Bounds on the pair-binding energy of a 10-site piece of the triangular lattice in the attractive Hubbard model

The sites, with one orbital each, lie on a triangular grid:

 1   2   3       4
   5       6   7   8
         9
          10

The 11 nearest-neighbour bonds are 1–2–3, 6–7–8, 9–10, 1–5, 2–5, 3–6, 4–7, 4–8 and 6–9. The Hamiltonian is H = −t Σ hᵢⱼ + U Σ nᵢ↑nᵢ↓, where hᵢⱼ = Σσ (c†ᵢσ cⱼσ + h.c.) hops along a bond. Here t = 1 and U = −2, so energies are in units of t.

E(N) is the lowest energy of this finite lattice model with N electrons and any spin. We bound Δ = E(12) + E(10) − 2E(11).

Bounds are rounded outwards (lower ones down, upper ones up). Differences and percentages come from the printed numbers.

The one-electron levels are −2.3749, −2.1256, −1.4670, −0.6858, 0.2074, 1 (three times), 1.3766 and 2.0692, so 11 free electrons leave an open shell, with one in the three orbitals at 1.

energy | N = 10 | N = 11 | N = 12 | second difference
free electrons | −12.8918 | −11.8918 | −10.8918 | 0.0000
least interaction energy | −10 | −10 | −12 | −2
best determinant found (upper bounds) | −18.310 | −18.366 | −18.976 | −0.554
Lanczos vector (upper bounds) | −18.873 | −18.845 | −19.516 | −0.699

The Lanczos vectors have spins 0, 1/2 and 0. To prove Δ < 0, a lower bound on E(11) must exceed the mean of its neighbours' upper bounds, −19.1945. For each N we minimize ⟨H⟩ over moments for which ⟨A†B⟩ is a positive semidefinite matrix and ⟨A†(Σnᵢ − N)⟩ = 0, averaging over the four permutations of the sites that preserve H, and verify the dual solution in interval arithmetic. For N = 11 every multiplet has a member with total Sᶻ = ½, so that is fixed too. Rung 0 draws A and B from 1, cᵢσ, nᵢ, nᵢ↑nᵢ↓, cᵢ↑cᵢ↓ and the spins Sᵢ, and each later rung adds a family, all together with adjoints, spin-rotated images and i ↔ j.

rung | added | most moments | seconds | E(10) ≥ | E(11) ≥ | E(12) ≥ | Δ ≥ | Δ ≤
0 | – | 408 | 0.3 | −22.892 | −21.892 | −22.892 | −8.094 | 5.395
1 | nᵢ↓cᵢ↑ on the 10 sites | 584 | 0.4 | −19.289 | −19.486 | −20.182 | −1.781 | 0.583
2 | c†ⱼ↓cᵢ↑cᵢ↓ on the 11 bonds | 1200 | 1.6 | −19.165 | −19.300 | −20.007 | −1.482 | 0.211
3 | nᵢcⱼ↑ on the 11 bonds | 2144 | 5.1 | −18.949 | −18.952 | −19.634 | −0.893 | −0.485
4 | c†ₖ↓cᵢ↑cᵢ↓ on the 9 pairs i, k two bonds apart | 3182 | 15 | −18.931 | −18.931 | −19.608 | −0.849 | −0.527
5 | nᵢcₖ↑ on the 9 pairs i, k two bonds apart | 4228 | 33 | −18.915 | −18.913 | −19.586 | −0.811 | −0.563

Rung 3 is the first to prove Δ < 0, so no chemical potential makes N = 11 the ground state. Moving one electron between two separate copies that hold 11 each lowers their total energy by 0.563 to 0.811. Rung 5 shows that the determinants' −0.554 is too high. The last brackets on the three energies are 0.042, 0.068 and 0.070 wide, which makes that on Δ 0.248 wide, or 35% of the trial states' |Δ|.

Rung 3 gives these bounds when it is told less about the sector. With only the mean number fixed, it admits an equal mixture of 10 and 12 electrons, so no list of operators could prove Δ < 0.

rung 3 with | E(10) ≥ | E(11) ≥ | E(12) ≥ | Δ ≥ | Δ ≤
no condition on Sᶻ | −18.949 | −19.323 | −19.634 | −0.893 | 0.257
only ⟨Σnᵢ⟩ = N | −18.949 | −19.323 | −19.634 | −0.893 | 0.257

These are some of the last rung's uncertified moments, with the symmetry-averaged trial states' in brackets.

moment | N = 10 | N = 11 | N = 12
⟨n₁⟩ | 0.809 (0.807) | 0.855 (0.797) | 0.998 (0.826)
⟨n₂⟩ | 0.843 (0.833) | 0.856 (0.820) | 0.855 (0.819)
⟨n₃⟩ | 1.500 (1.525) | 1.477 (1.513) | 1.494 (1.528)
⟨n₄⟩ | 0.767 (0.760) | 0.850 (0.821) | 1.164 (1.261)
⟨n₆⟩ | 1.313 (1.340) | 1.218 (1.222) | 1.234 (1.229)
⟨n₇⟩ | 0.809 (0.787) | 1.036 (1.075) | 1.102 (1.157)
⟨n₉⟩ | 0.947 (0.920) | 1.323 (1.383) | 1.299 (1.349)
Σ⟨nᵢ↑nᵢ↓⟩ | 3.385 (3.351) | 3.858 (3.791) | 4.669 (4.633)

Around other electron numbers, rung 3 gives:

N | E(N) ≥ | E(N) ≤ | Δ ≥ | trial Δ | Δ ≤
7 | −15.572 | −15.507 | – | – | –
8 | −17.318 | −17.252 | 1.029 | 1.172 | 1.304
9 | −17.903 | −17.825 | −0.617 | −0.475 | −0.319
10 | −18.949 | −18.873 | 0.891 | 1.076 | 1.228
11 | −18.952 | −18.845 | −0.893 | −0.699 | −0.485
12 | −19.634 | −19.516 | 0.502 | 0.772 | 1.008
13 | −19.578 | −19.415 | −1.014 | −0.785 | −0.459
14 | −20.210 | −20.099 | 0.525 | 0.800 | 1.022
15 | −20.095 | −19.983 | – | – | –